Casimir bounds for Fe₈ as a sulfide-bridged trigonal prism with both ends capped

Sites 1, 2, 3, 4 are Fe³⁺ (s = 5/2); sites 5, 6, 7, 8 are Fe²⁺ (s = 2). H = Σ J Sᵢ·Sⱼ over 15 bonds (model values, cm⁻¹):
J = 300 on 1–2, 1–3, 1–4, 2–3, 2–4, 3–4
J = 100 on 2–5, 3–6, 4–7, 5–6, 5–7, 5–8, 6–7, 6–8, 7–8
Bound E₀, the lowest of its 810,000 energies, by splitting H into solvable pieces.

Bounds, including those in the coupled state's steps, are rounded outwards (lower ones down, upper ones up). Gaps, the slack and its shares come from the printed numbers.

If H is a sum of pieces, E₀ is at least the sum of their lowest eigenvalues. S(A) sums the spins on the sites A, so S(A)² = Σ s(s+1) + 2Σ Sᵢ·Sⱼ. Two such spins of sizes a and b, coupled to c (written a ⊗ b → c), have S(A)·S(B) = [c(c+1) − a(a+1) − b(b+1)]/2. Images are under the 6 symmetries generated by (3 4)(6 7) and (2 3)(5 6).

Minimizing each bond, E₀ ≥ −6×300×(5/2)×(5/2 + 1) − 3×100×2×(5/2 + 1) − 6×100×2×(2 + 1) = −21450. That would need S₂·S(1,3,4,5) = −3×8.75 − 7 = −33.25, below its minimum −26.25.

A star is a site with some of its neighbours. A linear program shares the couplings among stars:
  100 S₂·S(1,3,4,5) ≥ −100×(5/2)×(19/2 + 1) = −2625; likewise S₃·S(1,2,4,6) and S₄·S(1,2,3,7)
  150 S₁·S(2,3,4) ≥ −150×(5/2)×(15/2 + 1) = −3187.5
  50 S₂·S(1,3,4) ≥ −50×(5/2)×(15/2 + 1) = −1062.5; likewise S₃·S(1,2,4) and S₄·S(1,2,3)
  50 S₅·S(6,7,8) ≥ −50×2×(6 + 1) = −700; likewise S₆·S(5,7,8) and S₇·S(5,6,8)
  50 S₈·S(5,6,7) ≥ −50×2×(6 + 1) = −700
Pairs in several pieces get their full J: 150 + 100 + 50 = 300 on 1–2; 2×100 + 2×50 = 300 on 2–3; 2×50 = 100 on 5–6, 5–8 (and pairs equivalent by symmetry). So E₀ ≥ −3×2625 − 3187.5 − 3×1062.5 − 3×700 − 700 = −17050. No weights do better: ⟨Sᵢ·Sⱼ⟩ = −85/12 on 1–2, 1–3, 1–4, 2–3, 2–4, 3–4; −5 on 2–5, 3–6, 4–7; −14/3 on 5–6, 5–7, 5–8, 6–7, 6–8, 7–8 obeys all such inequalities at this energy. But it makes S(1,2,3,4)² = 35 + 2×(−6×85/12) = −50, below its minimum 0.

Adding triangles and tetrahedra:
  150 S(1,2,3,4)² ≥ 0
  50 S(5,6,7,8)² ≥ 0
  100 S₂·S₅ ≥ −100×2×(5/2 + 1) = −700; likewise S₃·S₆ and S₄·S₇
Subtract the squares' s(s+1) terms, 600×8.75 + 200×6 = 6450. So E₀ ≥ −3×700 − 6450 = −8550. Bicliques such as S(1,2)·S(3,4) gain nothing.

S(A)², S(B)² and S(A)·S(B) commute, so mixed pieces are solvable too, bonded or not:
  66 S₂·S(1,3,4,5) + 15 S(1,3,4,5)² is least at 5/2 ⊗ 11/2 → 3: 66×(−16.25) + 15×35.75 = −536.25 [3 images]
  34 S₅·S(2,6,7,8) + 7.5 S(2,6,7,8)² is least at 2 ⊗ 9/2 → 5/2: 34×(−11) + 7.5×24.75 = −188.375 [3 images]
  126 S₁·S(2,3,4) + 57 S(2,3,4)² is least at 5/2 ⊗ 5/2 → 0: 126×(−8.75) + 57×8.75 = −603.75
  −15 S₂·S(6,7,8) + 9 S(6,7,8)² is least at 5/2 ⊗ 2 → 9/2: −15×5 + 9×6 = −21 [3 images]
  −30 S₅·S(1,3,4) + 12 S(1,3,4)² is least at 2 ⊗ 5/2 → 9/2: −30×5 + 12×8.75 = −45 [3 images]
  −S₅·S₆ ≥ −2×2 = −4; likewise S₅·S₇ and S₆·S₇
Pairs in several pieces get their full J: 126 + 66 + 2×30 + 2×24 = 300 on 1–2; 30 − 30 = 0 on 1–5; 114 + 2×66 + 30 + 24 = 300 on 2–3; 66 + 34 = 100 on 2–5; 30 + 15 − 15 − 30 = 0 on 2–6; 15 − 15 = 0 on 2–8; 2×34 + 18 + 15 − 1 = 100 on 5–6; 34 + 2×18 + 2×15 = 100 on 5–8 (and pairs equivalent by symmetry). Subtract the squares' s(s+1) terms, 436.5×8.75 + 193.5×6 = 4980.375. So E₀ ≥ −3×536.25 − 3×188.375 − 603.75 − 3×21 − 3×45 − 3×4 − 4980.375 = −7968.

Any state's mean energy bounds E₀ from above. A collinear state with 3, 4, 5, 8 down frustrates 1–2, 3–4, 5–8, 6–7 and gives −4×1875 − 3×500 − 4×400 + 2×400 + 2×1875 = −6050. In a coupled state Sᵢ acts as gᵢS(A) (projection theorem), with g = 1 at first. Joining A to B adds the energy K times the product S(A)·S(B), where K = Σ J gᵢgⱼ over the bonds between them:
  Align S(2,4) to 5: g = 1/2, inner bonds 300×6.25 = 1875.
  Align S(5,7) to 4: g = 1/2, inner bonds 100×4 = 400.
  S₁ with S(2,4), 5/2 ⊗ 5 → 5/2: product (8.75 − 8.75 − 30)/2 = −15, K = 2×300×(1/2) = 300, energy −4500; g scales by (8.75 − 15)/8.75 = −5/7 and 12/7.
  S(1,2,4) with S₆, 5/2 ⊗ 2 → 9/2: product (24.75 − 8.75 − 6)/2 = 5, K = 0, energy 0; g scales by (8.75 + 5)/24.75 = 5/9 and 4/9.
  S(1,2,4,6) with S₃, 9/2 ⊗ 5/2 → 2: product (6 − 24.75 − 8.75)/2 = −13.75, K = 300×(−25/63) + 2×300×(10/21) + 100×(4/9) = 1900/9, energy −26125/9; g scales by (24.75 − 13.75)/6 = 11/6 and −5/6.
  S(1,2,3,4,6) with S₈, 2 ⊗ 2 → 4: product (20 − 6 − 6)/2 = 4, K = 100×(22/27) = 2200/27, energy 8800/27; g scales by 1/2 and 1/2.
  S(1,2,3,4,6,8) with S(5,7), 4 ⊗ 4 → 0: product (0 − 20 − 20)/2 = −20, K = 2×100×(55/126)×(1/2) + 2×100×(11/27)×(1/2) + 2×100×(1/2)×(1/2) = 25400/189, energy < −2687.8.
So E₀ ≤ 1875 + 400 − 4500 − 26125/9 + 8800/27 − 2687.8 < −7489.6, with S = 0.

method | certified E₀ | relative gap to −7708.1
15 bonds | ≥ −21450.0 | 178%
+ 74 stars | ≥ −17050.0 | 121%
+ 10 triangles and tetrahedra | ≥ −8550.0 | 11%
+ 9 bicliques | ≥ −8550.0 | 11%
16 pieces as above | ≥ −7968.0 | 3.4%
best mixed pieces found (0.3 s) | ≥ −7950.1 | 3.1%
SDP, ⟨O†O⟩ ≥ 0 for O linear in the spins (9 moments, <0.1 s) | ≥ −8623.8 | 12%
SDP, O quadratic (100 moments, 0.2 s) | ≥ −7812.0 | 1.3%
collinear | ≤ −6050.0 | 22%
coupled | ≤ −7489.6 | 2.8%
matrix-product state (80 multiplets kept, S = 0, 2 s) | ≤ −7708.1 | 0

Uncertified ⟨Sᵢ·Sⱼ⟩, averaged over images, in the matrix-product state (coupled state in brackets): −2.85 (−3.18) on 1–2, −2.64 (−2.28) on 2–3, −5.57 (−4.95) on 2–5, −1.73 (−1.38) on 5–6, −1.93 (−2.25) on 5–8. The last split's slack, −7708.1 + 7968 = 259.9, divides among its pieces by how far their means in that state (from unrounded correlations) exceed their minima:
piece | mean | minimum | share with images
126 S₁·S(2,3,4) + 57 S(2,3,4)² | −484 | −603.75 | 46%
66 S₂·S(1,3,4,5) + 15 S(1,3,4,5)² | −522 | −536.25 | 16%
−30 S₅·S(1,3,4) + 12 S(1,3,4)² | −33.6 | −45 | 13%
−15 S₂·S(6,7,8) + 9 S(6,7,8)² | −12.8 | −21 | 9%
34 S₅·S(2,6,7,8) + 7.5 S(2,6,7,8)² | −181.2 | −188.375 | 8%
−S₅·S₆ | 1.7 | −4 | 7%
Rounding makes the shares total 99%.